Sums of squares for the gap of a 5-state chain with a matrix-product ground state

On an infinite chain with the states |0⟩, |1⟩, |2⟩, |3⟩, |4⟩, Ω has amplitudes ⋯A(s₁)A(s₂)⋯, where
A(0) = [[0,0,1], [−1,0,0], [0,1,0]]
A(1) = [[0,0,1], [1,0,0], [0,1,0]]
A(2) = [[1,0,0], [0,−1,0], [0,0,2]]
A(3) = [[1,0,0], [0,−1,0], [0,0,−1]]
A(4) = [[0,2,0], [0,0,−2], [−1,0,0]]
In H = Σhᵢ, each h = 2P₁ + P₂ + P₃ acts on 2 adjacent sites. The P's project on the spans of these vectors:
P₁: |00⟩ − |01⟩ − |10⟩ + |11⟩; |00⟩ − |10⟩ − |34⟩ − |42⟩; 2|10⟩ − |24⟩; |00⟩ + |01⟩ − |10⟩ − |11⟩ + |34⟩ + |43⟩; 2|01⟩ + |10⟩ + |11⟩ − |34⟩ + |43⟩
P₂: |02⟩ − |03⟩ − |12⟩ + |13⟩; |02⟩ − |12⟩ + |20⟩ − |21⟩; |03⟩ − |13⟩ + |30⟩ − |31⟩; |02⟩ + |03⟩ + |12⟩ + |20⟩ + |21⟩ − |30⟩ + |44⟩; |03⟩ − |13⟩ + |20⟩ + |21⟩ + |30⟩ + |31⟩ + |44⟩; |03⟩ + 2|13⟩ − |31⟩ − |44⟩
P₃: |23⟩ − |32⟩; |04⟩ − |14⟩ + |23⟩ + |33⟩ − |41⟩; |22⟩ + |23⟩ − 2|33⟩; 3|04⟩ + |14⟩ + |22⟩ − |32⟩ − 2|40⟩; |04⟩ − |14⟩ − 2|22⟩ − |23⟩ − |32⟩ − 3|40⟩ − |41⟩
Bound the bulk gap Δ.

All bounds are rounded outwards (lower ones down, upper ones up). The percentage width comes from the printed bounds.

The entries of A(s₁)A(s₂) give the 2-site states that occur in Ω:
(1,1): −|04⟩ − |14⟩ + |22⟩ + |23⟩ + |32⟩ + |33⟩ − 2|40⟩ + 2|41⟩
(1,2): |00⟩ + |01⟩ + |10⟩ + |11⟩ + 2|24⟩ + 2|34⟩ − 2|42⟩ − 2|43⟩
(1,3): 2|02⟩ − |03⟩ + 2|12⟩ − |13⟩ + |20⟩ + |21⟩ + |30⟩ + |31⟩ − 4|44⟩
(2,1): −|02⟩ − |03⟩ + |12⟩ + |13⟩ + |20⟩ − |21⟩ + |30⟩ − |31⟩ + 2|44⟩
(2,2): −2|04⟩ + 2|14⟩ + |22⟩ + |23⟩ + |32⟩ + |33⟩ − 2|40⟩ − 2|41⟩
(2,3): −|00⟩ − |01⟩ + |10⟩ + |11⟩ + 2|24⟩ + 2|34⟩ − 4|42⟩ + 2|43⟩
(3,1): −|00⟩ + |01⟩ − |10⟩ + |11⟩ − 2|24⟩ + |34⟩ − |42⟩ − |43⟩
(3,2): −|02⟩ − |03⟩ − |12⟩ − |13⟩ + 2|20⟩ + 2|21⟩ − |30⟩ − |31⟩ − 2|44⟩
(3,3): −2|04⟩ − 2|14⟩ + 4|22⟩ − 2|23⟩ − 2|32⟩ + |33⟩ − |40⟩ − |41⟩
They span 9 of 25 dimensions. Products of length 2 span all 3×3 matrices and 3 sites have exactly 9 zero-energy states. So on any longer stretch those differ only by their end indices, and Ω is the infinite chain's only one.

The transfer map E(X) = ΣA(s)XA(s)ᵀ is [[2,4,2], [2,2,4], [1,2,5]] on X₁₁,X₂₂,X₃₃ and [[−2,−4,0], [0,−1,2], [−2,2,1]] on X₁₂,X₂₃,X₃₁ (likewise transposed). From (x + 1)(x − 2)(x − 8)(x³ + 2x² − 5x − 26)² = 0 its top eigenvalue is λ = 8, with left eigenvector L = diag(5, 8, 14) and right R = diag(1, 1, 1). The next in modulus is 3.01e^(±0.80πi), so the correlation length is 1.02.

One site has density matrix [[27,11,0,0,0], [11,27,0,0,0], [0,0,69,−15,0], [0,0,−15,27,0], [0,0,0,0,66]]/216. A single mode Σₓe^(ikx)(Oₓ − ⟨O⟩)Ω is orthogonal to Ω, so Δ is at most its energy f/S, where f and S are the Fourier sums over all x of ⟨O₀†HOₓ⟩ and of the connected Cₓ = ⟨O₀†Oₓ⟩. Cₓ and S come from unrounded values. The 9 best distinct bounds from the |s⟩⟨t|, with k the best multiple of π/2 or π/3 for each O:
O | ⟨O⟩ | C₀, C₁, C₂ | f | k | S | Δ ≤
|2⟩⟨0| | 0 | 1/8, −13/864, 11/768 | 0.15938 − 0.0030946 cos k | π | 41/216 | 0.856
|2⟩⟨1| | 0 | 1/8, −13/864, 19/2304 | 0.159 − 0.0218 cos k | π | 0.171 | 1.06
|2⟩⟨3| | −5/72 | 623/5184, 91/2592, 0.00776 | 0.1497 + 0.02602 cos k | 0 | 0.2114 | 0.832
|2⟩⟨4| | 0 | 11/36, −7/216, 31/1152 | 0.383 + 0.0114 cos k | π | 0.410 | 0.907
|3⟩⟨2| | −5/72 | 0.315, 91/2592, 0.00776 | 0.533 − 0.0155 cos k | 0 | 0.406 | 1.28
|4⟩⟨0| | 0 | 1/8, 35/864, 79/6912 | 0.1504 + 0.02304 cos k | 0 | 0.2436 | 0.712
|4⟩⟨1| | 0 | 1/8, −7/864, −7/768 | 0.1504 + 0.02057 cos k | 2π/3 | 0.1542 | 0.909
|4⟩⟨2| | 0 | 23/72, −7/216, 31/1152 | 0.404 − 0.0201 cos k | π | 627/1480 | 1.01
|4⟩⟨3| | 0 | 1/8, −1/864, −1/2304 | 0.152 + 0.0112 cos k | 2π/3 | 0.139 | 1.06
Optimizing a plane wave of one tensor B that replaces the A's on 1, 2, 3 sites (36, 180, 900 parameters, 5 s) gives Δ ≤ 0.278, 0.231, 0.225 at k = 0.

Lower bounds. Let εₘ be the least nonzero level of m consecutive terms with open ends. Terms more than 1 apart commute, so their products are ≥ 0, and ‖h‖ ≤ 2. Squaring the block and adding its translates, as Knabe did, then gives Δ ≥ (mεₘ − 2)/(m − 1), which no length below makes positive. More flexibly, a semidefinite program makes Σᵢⱼhᵢhⱼ/(m − |i − j|) − γΣhᵢ/m + Y⊗1 − 1⊗Y ≥ 0 on the block, where Y acts on the excited states of m − 1 terms, within each class of strings that they connect. Over all translates Y cancels and only distant products are missing, so H² ≥ γH and Δ ≥ γ.
m | largest matrix | εₘ ≥ | unknowns in Y | γ | seconds
2 | 42 | 0.2155 | 51 | fails (≈ −0.59) | 0.04
3 | 209 | 0.2004 | 2301 | 0.130 | 6

What mattered at m = 3. Each version of that inequality is limited by a worst block state (uncertified), whose products at distance 0, 1, … add up to about the best γ, in units of its energy. With Y = 0 it has 33, 51, 16% of its energy on successive terms, whereas Y forces equal shares.
version | % of its energy in the leading parts of h | products by distance | γ
Y = 0 | P₁: 36, P₂: 36, P₃: 28 | 1.360, −1.760, 0.121 | none
no products beyond distance 1 | P₃: 36, P₁: 33, P₂: 31 | 1.330, −1.604 | none
full | P₃: 37, P₂: 33, P₁: 30 | 1.296, −1.279, 0.114 | 0.130
The best trial state puts 30, 34, 36% of its energy in P₁, P₂, P₃.

So 0.130 ≤ Δ ≤ 0.225, a width of 42% of the upper bound. A ring of 6 sites has gap 0.219 (uncertified).